The ground-state spin of Cr₆Gd as a vertex-sharing double cubane

Sites 1, 2, 3, 5, 6, 7 are Cr³⁺ (s = 3/2); site 4 is Gd³⁺ (s = 7/2). H = Σ J Sᵢ·Sⱼ over 12 bonds (model values, cm⁻¹):
J = 20 on 1–2, 1–3, 2–3, 5–6, 5–7, 6–7
J = 2 on 1–4, 2–4, 3–4, 4–5, 4–6, 4–7
Without diagonalizing, which total spin from 1/2 to 25/2 has the least energy E(S)? M is the total Sᶻ.

Bounds are rounded outwards (lower ones down, upper ones up). Differences and the percentage come from the printed bounds.

Lieb–Mattis fails on the loop 1–2–3–1, with its 3 antiferromagnetic bonds. A best collinear state turns 2, 4, 5 down and frustrates 1–3, 2–4, 4–5, 6–7, for an energy −333 + 2×111 = −111 and |M| = 1/2.

S(A) sums the spins on the sites A, and a ⊗ b → c gives the sizes of two spins and of their sum. In a coupled state Sᵢ acts as gᵢS(A) (projection theorem), with g = 1 at first. Joining A to B adds the energy K times the product S(A)·S(B), where K = Σ J gᵢgⱼ over the bonds between them:
  S₅ with S₆, 3/2 ⊗ 3/2 → 1: product (2 − 3.75 − 3.75)/2 = −2.75, K = 20, energy −55; g scales by 1/2 and 1/2.
  S(5,6) with S₇, 1 ⊗ 3/2 → 1/2: product (0.75 − 2 − 3.75)/2 = −2.5, K = 2×20×(1/2) = 20, energy −50; g scales by (2 − 2.5)/0.75 = −2/3 and 5/3.
  S₄ with S(5,6,7), 7/2 ⊗ 1/2 → 3: product (12 − 15.75 − 0.75)/2 = −2.25, K = 2×2×(−1/3) + 2×(5/3) = 2, energy −4.5; g scales by (15.75 − 2.25)/12 = 9/8 and −1/8.
  S₁ with S₂, 3/2 ⊗ 3/2 → 2: product (6 − 3.75 − 3.75)/2 = −0.75, K = 20, energy −15; g scales by 1/2 and 1/2.
  S(1,2) with S₃, 2 ⊗ 3/2 → 1/2: product (0.75 − 6 − 3.75)/2 = −4.5, K = 2×20×(1/2) = 20, energy −90; g scales by (6 − 4.5)/0.75 = 2 and −1.
  S(1,2,3) with S(4,5,6,7), 1/2 ⊗ 3 → 5/2: product (8.75 − 0.75 − 12)/2 = −2, K = 2×2×(9/8) + 2×(−1)×(9/8) = 2.25, energy −4.5.
So min E ≤ −55 − 50 − 2×4.5 − 15 − 90 = −219, with S = 5/2. DMRG finds nothing lower, which leaves E(5/2) ≤ −219. Any sector with a lower bound above that is out.

Split H − 16M into solvable pieces, whose minima add up to a lower bound. M′ is a piece's own M:
  9 S(1,2,3)² − 8M′ is least at spin 1/2: 9×0.75 − 8×(1/2) = 2.75; likewise S(5,6,7)²
  S(1,2,3,4)² − 8M′ is least at spin 3: 12 − 8×3 = −12; likewise S(4,5,6,7)²
Bonds in several pieces get their full J: 18 + 2 = 20 on 1–2 (and bonds equivalent by symmetry). The pieces' fields total 2×8 = 16 on every site. Subtract the squares' s(s+1) terms, 256.5. The sum is 2×2.75 − 2×12 − 256.5 = −275, so at M = S, E(S) ≥ −275 + 16S. That reaches −219 at S = 7/2, and excludes S ≥ 9/2.

A moment bound minimizes ⟨H⟩ requiring only ⟨O†O⟩ ≥ 0 for spin polynomials O of a given degree (at degree 3, scalars and vectors on connected sites), and that S² acts as S(S+1) in the moments used. Optimality adds two facts about a sector's lowest state: ⟨[H, Sᵢ·Sⱼ×Sₖ]⟩ = 0, and ⟨[O, [H, O]]⟩ ≥ 0 for O = Σ c Sᵢ·Sⱼ. Certified bounds on E(S) (costs are for S = 5/2), with a dash where one wasn't run:
S | multiplets | degree 1 (3 moments, <0.1 s) ≥ | degree 2 (19, <0.1 s) ≥ | + optimality (19, 0.2 s) ≥ | + degree 3 (62, 0.6 s) ≥ | trial ≤
1/2 | 216 | −201.50 | – | – | – | –
3/2 | 400 | −220.49 | −203.01 | −203.01 | −203.01 | −197.99
5/2 | 525 | −227.92 | −219.01 | −219.01 | −219.01 | −219.00
7/2 | 574 | −225.01 | −225.01 | −225.01 | −225.01 | −211.99
The spins not listed are already excluded.

Degree 1 removes S = 1/2; degree 2 removes S = 3/2; optimality removes none; degree 3 removes none. The pieces' line gives E(7/2) ≥ −219. E(5/2) is enclosed to 0.01 cm⁻¹ (0.0046% of 219). The bounds don't decide between S = 5/2 and 7/2. The trial energy for S = 7/2 is 7.01 cm⁻¹ above that for 5/2, and E(7/2) is enclosed to 7.01. The collinear 1/2 is ruled out.

Uncertified mean ⟨Sᶻᵢ⟩ at M = S = 5/2 in the last relaxation (trial state in brackets): −0.12 (−0.12) on {1,2,3,5,6,7}, 3.21 (3.21) on {4}. Over all sites they add up to M, apart from rounding.